A sum of squares for a cluster–Ising model on a graph of five sites and eight bonds

Each site has a spin ½ with Pauli matrices X, Y, Z, and a string is a product of these. Enclose the lowest eigenvalue E₀ of
  (a) H = −X₁Z₂Z₃ − Z₁X₂Z₃Z₄Z₅ − Z₁Z₂X₃Z₄Z₅ − Z₂Z₃X₄Z₅ − Z₂Z₃Z₄X₅ + 4Z₁Z₂ + 4Z₁Z₃ + 3Z₂Z₃ + Z₂Z₄ + Z₂Z₅ + Z₃Z₄ + Z₃Z₅ + Z₄Z₅
  (b) H = −X₁Z₂Z₃ − Z₁X₂Z₃Z₄Z₅ − Z₁Z₂X₃Z₄Z₅ − Z₂Z₃X₄Z₅ − Z₂Z₃Z₄X₅ + X₁X₂ + X₁X₃ + X₂X₃ + X₂X₄ + X₂X₅ + X₃X₄ + X₃X₅ + X₄X₅

Bounds are rounded outwards (lower ones down, upper ones up). Unless stated otherwise, percentages come from the rounded numbers as printed.

(a) Giving each term its own lowest eigenvalue, E₀ ≥ −21. The aim is to write the energy as a constant plus squares A†A, whose means cannot be negative. H is unchanged by the site permutations (2 3) and (4 5). Average the ground state over the group that these generate, and write ≃ between operators that then have equal means. Then H ≃ −X₁Z₂Z₃ − 2Z₁Z₂X₃Z₄Z₅ − 2Z₂Z₃Z₄X₅ + 8Z₁Z₂ + 3Z₂Z₃ + 4Z₂Z₄ + Z₄Z₅. In A†A, two strings with real coefficients leave a cross term only if they commute, and a relative factor i reverses that. Take
  A₁ = 10 − 5Z₁X₂Z₃Z₄Z₅ + 8Z₁Z₂ + X₁ + 2iZ₃Y₄Z₅
    A₁†A₁ = 194 − 100Z₁X₂Z₃Z₄Z₅ + 160Z₁Z₂ + 20X₁ − 20Z₁X₂X₄ ≃ 194 − 100Z₁Z₂X₃Z₄Z₅ + 160Z₁Z₂ + 20X₁ − 20Z₁X₂X₄
  A₂ = 4 − Z₁Z₂X₃Z₄Z₅ + 2Z₂Z₃ + 6Z₃Z₄ + 2Z₃Z₅ − 4iZ₂Y₄Z₅
    A₂†A₂ = 77 − 8Z₁Z₂X₃Z₄Z₅ + 16Z₂Z₃ + 48Z₃Z₄ + 16Z₃Z₅ + 8Z₁X₃X₄ + 24Z₂Z₄ + 8Z₂Z₅ + 24Z₄Z₅ − 48Z₂Z₃X₄Z₅ ≃ 77 − 8Z₁Z₂X₃Z₄Z₅ + 16Z₂Z₃ + 96Z₂Z₄ + 8Z₁X₂X₄ + 24Z₄Z₅ − 48Z₂Z₃Z₄X₅
  A₃ = 3X₃ − 2iZ₁Y₃ − iZ₂Y₃ + iX₁Z₂Y₃ + 2Z₁Z₂X₃
    A₃†A₃ = 19 + 16Z₁Z₃ + 14Z₂Z₃ − 6X₁Z₂Z₃ + 16Z₁Z₂ − 2X₁ ≃ 19 + 32Z₁Z₂ + 14Z₂Z₃ − 6X₁Z₂Z₃ − 2X₁
Let W = 2A₁†A₁ + 5A₂†A₂ + 20A₃†A₃, and compare it with the energy term by term:
operator | coefficient in W | in 120H
X₁Z₂Z₃ | 20·(−6) = −120 | −120
Z₁Z₂X₃Z₄Z₅ | 2·(−100) + 5·(−8) = −240 | −240
Z₂Z₃Z₄X₅ | 5·(−48) = −240 | −240
Z₁Z₂ | 2·160 + 20·32 = 960 | 960
Z₂Z₃ | 5·16 + 20·14 = 360 | 360
Z₂Z₄ | 5·96 = 480 | 480
Z₄Z₅ | 5·24 = 120 | 120
X₁ | 2·20 + 20·(−2) = 0 | 0
Z₁X₂X₄ | 2·(−20) + 5·8 = 0 | 0
1 | 2·194 + 5·77 + 20·19 = 1153 | 0
So 120H ≃ W − 1153. As ⟨W⟩ ≥ 0, E₀ ≥ −1153/120 ≥ −9.6084.

For an upper bound, start from the uniform mixture with Z₁Z₂ = Z₁Z₃ = Z₂Z₄ = Z₃Z₅ = −1. With c = cos θ and s = sin θ, U = exp(iθG/2) has U†PU = cP + i·sPG if P anticommutes with G. Apply U in turn for
  G = Z₂Z₄Y₅, c₁ = 21/29, s₁ = 20/29
  G = Z₃Y₄Z₅, c₂ = 4/5, s₂ = 3/5
  G = Z₂Y₃Z₄Z₅, c₃ = 12/13, s₃ = 5/13
  G = Y₂Z₃Z₄Z₅, c₄ = 12/13, s₄ = 5/13
Only products of the fixed strings have nonzero means in the starting state, so ⟨X₁Z₂Z₃⟩ = 0, ⟨Z₁X₂Z₃Z₄Z₅⟩ = s₄ = 5/13, ⟨Z₁Z₂X₃Z₄Z₅⟩ = s₃ = 5/13, ⟨Z₂Z₃X₄Z₅⟩ = s₂ = 3/5, ⟨Z₂Z₃Z₄X₅⟩ = s₁ = 20/29, ⟨Z₁Z₂⟩ = −c₄ = −12/13, ⟨Z₁Z₃⟩ = −c₃ = −12/13, ⟨Z₂Z₃⟩ = c₃c₄ = 144/169, ⟨Z₂Z₄⟩ = −c₂c₄ = −48/65, ⟨Z₂Z₅⟩ = −c₁c₄ = −252/377, ⟨Z₃Z₄⟩ = −c₂c₃ = −48/65, ⟨Z₃Z₅⟩ = −c₁c₃ = −252/377, ⟨Z₄Z₅⟩ = c₁c₂ = 84/145. This gives ⟨H⟩ = −5/13 − 5/13 − 3/5 − 20/29 + 4·(−12/13) + 4·(−12/13) + 3·(144/169) − 48/65 − 252/377 − 48/65 − 252/377 + 84/145 ≤ −9.1217.

Hence −9.6084 ≤ E₀ ≤ −9.1217, a gap of 5.3% of the trial energy's depth below the spectrum's mean (at 0). Numerically (uncertified) E₀ ≈ −9.3875, so the upper bound has 55% of the slack. Of the unrounded lower bound's slack in the ground state, in shares rounded to add up, the squares in turn hold 51%, 26%, 23%.

(b) Term by term, E₀ ≥ −13. Average as before. Then H ≃ −X₁Z₂Z₃ − 2Z₁Z₂X₃Z₄Z₅ − 2Z₂Z₃Z₄X₅ + 2X₁X₂ + X₂X₃ + 4X₂X₄ + X₄X₅. Take
  A₁ = 9 − 3X₁Z₂Z₃ − 5Z₁Z₂X₃Z₄Z₅ + 2X₁X₃ + 3X₂X₃ + 3X₃X₄ + 4X₃X₅ − X₁Y₂Y₃
    A₁² = 154 − 48X₁Z₂Z₃ − 90Z₁Z₂X₃Z₄Z₅ + 36X₁X₃ + 48X₂X₃ + 54X₃X₄ + 72X₃X₅ + 30Y₁Y₃Z₄Z₅ + 12X₁X₂ + 12X₁X₄ + 16X₁X₅ + 18X₂X₄ + 24X₂X₅ + 24X₄X₅ ≃ 154 − 48X₁Z₂Z₃ − 90Z₁Z₂X₃Z₄Z₅ + 48X₁X₂ + 48X₂X₃ + 168X₂X₄ + 30Y₁Y₂Z₄Z₅ + 28X₁X₄ + 24X₄X₅
  A₂ = 5X₁ + 4X₂ − 5iZ₁Y₃Z₄Z₅
    A₂†A₂ = 66 + 40X₁X₂ − 50Y₁Y₃Z₄Z₅ ≃ 66 + 40X₁X₂ − 50Y₁Y₂Z₄Z₅
  A₃ = 4 − 4Z₂Z₃Z₄X₅ + X₁X₂ + X₂X₅ + X₄X₅ − X₁X₄
    A₃² = 36 − 32Z₂Z₃Z₄X₅ + 8X₁X₂ + 8X₂X₅ + 8X₄X₅ − 8X₁X₄ ≃ 36 − 32Z₂Z₃Z₄X₅ + 8X₁X₂ + 8X₂X₄ + 8X₄X₅ − 8X₁X₄
Let W = 5A₁² + 3A₂†A₂ + 15A₃²:
operator | in W | in 240H
X₁Z₂Z₃ | 5·(−48) = −240 | −240
Z₁Z₂X₃Z₄Z₅ | 5·(−90) = −450 | −480
Z₂Z₃Z₄X₅ | 15·(−32) = −480 | −480
X₁X₂ | 5·48 + 3·40 + 15·8 = 480 | 480
X₂X₃ | 5·48 = 240 | 240
X₂X₄ | 5·168 + 15·8 = 960 | 960
X₄X₅ | 5·24 + 15·8 = 240 | 240
Y₁Y₂Z₄Z₅ | 5·30 + 3·(−50) = 0 | 0
X₁X₄ | 5·28 + 15·(−8) = 20 | 0
1 | 5·154 + 3·66 + 15·36 = 1508 | 0
So 240H ≃ W − 1508 − 30Z₁Z₂X₃Z₄Z₅ − 20X₁X₄. As ⟨W⟩ ≥ 0 and no string's mean exceeds 1 in size, E₀ ≥ (−1508 − 30 − 20)/240 = −779/120 ≥ −6.4917.

For an upper bound, start from the state with X₁Z₂Z₃ = Z₂Z₃Z₄X₅ = Z₂Z₃X₄Z₅ = Z₁Z₂X₃Z₄Z₅ = Z₁X₂Z₃Z₄Z₅ = 1. Apply U in turn for
  G = Z₂Z₃Y₄, c₁ = 15/17, s₁ = 8/17
  G = Z₁Y₃Z₄Z₅, c₂ = 15/17, s₂ = 8/17
  G = Y₁Z₃Z₄Z₅, c₃ = 40/41, s₃ = 9/41
Then ⟨X₁Z₂Z₃⟩ = c₃ = 40/41, ⟨Z₁X₂Z₃Z₄Z₅⟩ = c₂c₃ = 600/697, ⟨Z₁Z₂X₃Z₄Z₅⟩ = c₂ = 15/17, ⟨Z₂Z₃X₄Z₅⟩ = ⟨Z₂Z₃Z₄X₅⟩ = c₁c₃ = 600/697, ⟨X₁X₂⟩ = −c₂s₃ = −135/697, ⟨X₁X₃⟩ = ⟨X₂X₄⟩ = ⟨X₂X₅⟩ = ⟨X₃X₄⟩ = ⟨X₃X₅⟩ = 0, ⟨X₂X₃⟩ = −s₂c₃ = −320/697, ⟨X₄X₅⟩ = −s₁ = −8/17. This gives ⟨H⟩ = −40/41 − 600/697 − 15/17 − 600/697 − 600/697 − 135/697 − 320/697 − 8/17 = −3878/697 ≤ −5.5638.

Hence −6.4917 ≤ E₀ ≤ −5.5638, a gap of 17% of the trial energy's depth below the spectrum's mean (at 0). Numerically E₀ ≈ −5.9226, so the lower bound has 61% of the slack. The squares hold 37%, 23%, 27%, and the leftover terms 13%.